The vertical singlet–triplet gap of hypofluorous acid, by partitioning

Hypofluorous acid, HOF, lies in the yz plane, with z pointing from O to F and H on the +y side. It has O–H = 0.97 Å, O–F = 1.42 Å and ∠HOF = 98°. Ĥ is the Coulomb Hamiltonian of 14 electrons (4 more are frozen) in 9 orbitals: 3a′² 4a′² 5a′² 1a″² 6a′² 7a′² 2a″² of Hartree–Fock (RHF) in cc-pVDZ, and the 2 virtual combinations closest to the STO-3G space. Its rounded integrals define a finite-basis problem, not the continuum one. Energies are in mEh, with totals counted from E(RHF) = −174.746 Eh. The Fock levels are 3a′ −1648 (75% on F), 4a′ −1311 (62% on O), 5a′ −772 (49% on O), 1a″ −717 (72% on F), 6a′ −679 (66% on F), 7a′ −599 (53% on F), 2a″ −536 (72% on O), 8a′ 268 (58% on O) and 9a′ 494 (64% on H). Percentages are uncertified weights of orbitals on atoms and, below, of vectors in excitations i → a of the RHF determinant (only the largest are listed). The active orbitals are then relaxed to minimize the mean energy of the two states below (CASSCF), and keep their names.

Bound G = E(triplet) − E(singlet) between the lowest states of each spin in these orbitals (labels in Cs), from growing sets of perturbatively selected configurations. Bounds are rounded outwards. Widths are taken from the printed bounds; other table entries, intermediate steps and diagnostics use unrounded values.

As an exception, the bounds on G come from the printed bounds on the two energies. The Ritz bound U is rounded up.

Each set starts from the heaviest configuration in its spin's lowest state, as found by an untimed diagonalization. The kept configurations give a Ritz bound U, with residual r. Replacing Ĥ's block among the others by anything smaller gives a lower bound, as a small Schur complement. Two choices are a flat floor q, and a scaled diagonal U + κ(D − U), with D each configuration's mean energy. The best q and κ are found from that whole block, and proved by Cholesky factorizations. For small r, the scaled bound is usually about U − e₂/κ, where e₂ = Σr²/(D − U) is the second-order correction.

The singlet (302 ¹A′ states) starts from RHF's occupations. Its largest second-order terms are 29.7 (6a′² → 8a′²), 8.47 (6a′ 7a′ → 8a′²) and 5.79 (5a′ 6a′ → 8a′²). With a residual norm of 380.13 and q = 189, the flat bound is 96.16 − √(92.84² + 380.13²) ≈ −295.2.
kept | ms | U | ‖r‖ | q | flat bound | e₂ | κ | scaled bound | state that limits κ
1 | 28 | 3.4 | 380 | 189 | −295.2 | 95.7 | 0.34 | −191.8 | 49% 7a′ → 8a′
4 | 28 | −37.2 | 304 | 234 | −235.8 | 45.1 | 0.46 | −126.0 | 47% 2a″² → 8a′²
12 | 21 | −57.5 | 238 | 247 | −200.8 | 24.3 | 0.52 | −103.6 | 44% 7a′ → 8a′
31 | 22 | −74.4 | 139 | 297 | −125.1 | 7.23 | 0.61 | −86.5 | 12% 1a″² → 8a′ 9a′
68 | 26 | −80.8 | 71.7 | 750 | −88.4 | 1.48 | 0.62 | −83.4 | 18% 1a″² → 8a′ 9a′
136 | 45 | −82.18 | 28.0 | 772 | −83.37 | 0.194 | 0.65 | −82.51 | 12% 1a″² 7a′ → 8a′ 9a′²
With 68 kept, the scaled bound is 1.0 under the uncertified −82.374, and the flat one 6.0. Plain U − e₂ is no bound: with 12 kept it gives −81.8, above that −82.374.

The triplet (308 ³A″ states) starts from 2a″ → 8a′. Its largest second-order terms are 27.8 (1a″ 6a′ → 8a′²), 5.90 (1a″ 7a′ → 8a′²) and 5.24 (5a′ 7a′ 2a″ → 8a′ 9a′²). With a residual norm of 320.61 and q = 231, the flat bound is 189.86 − √(41.14² + 320.61²) ≈ −133.4.
kept | ms | U | ‖r‖ | q | flat bound | e₂ | κ | scaled bound | state that limits κ
1 | 25 | 148.8 | 321 | 231 | −133.4 | 80.2 | 0.27 | −32.1 | 77% 1a″ → 8a′
4 | 35 | 111.1 | 264 | 274 | −85.4 | 34.5 | 0.44 | 38.4 | 55% 1a″ → 8a′
12 | 35 | 98.2 | 221 | 278 | −75.5 | 23.4 | 0.47 | 50.0 | 62% 1a″ → 8a′
34 | 37 | 87.5 | 175 | 545 | 24.6 | 13.3 | 0.57 | 64.0 | 50% 2a″ → 9a′
69 | 59 | 79.0 | 117 | 844 | 59.1 | 4.95 | 0.64 | 70.8 | 27% 1a″ → 9a′
139 | 82 | 74.3 | 50.4 | 957 | 70.9 | 0.754 | 0.67 | 73.0 | 19% 1a″ 7a′ → 9a′²
With 69 kept, the scaled bound is 2.6 under the uncertified 73.418, and the flat one 14. Plain U − e₂ is no bound: with 4 kept it gives 76.6, above that 73.418. Ignoring the signs outside the kept 69, as Gershgorin's discs do, would cut κ from 0.64 to −0.39.

Factorizations show that no other symmetry of either spin in this space falls below its bound. Row by row, with the better lower bound, G lies in [−35.5, 340.6], [75.6, 237.1], [107.5, 201.8], [138.4, 174.0], [151.6, 162.4] and [155.18, 156.81]. The last is [4.222, 4.268] eV, with a width of 1.0% of the uncertified |G| = 155.8 mEh. In this space the singlet is lower, as row 2 is the first to show.

Varying ∠HOF, with new orbitals and about 45% kept:
∠HOF | singlet | energy | triplet | energy | G
90° | ¹A′, 94% RHF's occupations | [−80.22, −79.94] | ³A″, 93% 2a″ → 8a′ | [75.4, 76.7] | [155.34, 156.92]
98° | ¹A′, 94% RHF's occupations | [−82.51, −82.18] | ³A″, 93% 2a″ → 8a′ | [73.0, 74.3] | [155.18, 156.81]
110° | ¹A′, 94% RHF's occupations | [−77.23, −76.89] | ³A″, 92% 2a″ → 8a′ | [72.3, 73.8] | [149.19, 151.03]
130° | ¹A′, 93% RHF's occupations | [−49.08, −48.67] | ³A″, 90% 2a″ → 8a′ | [74.8, 76.5] | [123.47, 125.58]
150° | ¹A′, 92% RHF's occupations | [−2.75, −2.24] | ³A″, 90% 2a″ → 8a′ | [81.0, 82.8] | [83.24, 85.55]
170° | ¹A′, 90% RHF's occupations | [50.29, 50.86] | ³A″, 90% 2a″ → 8a′ | [90.1, 91.5] | [39.24, 41.21]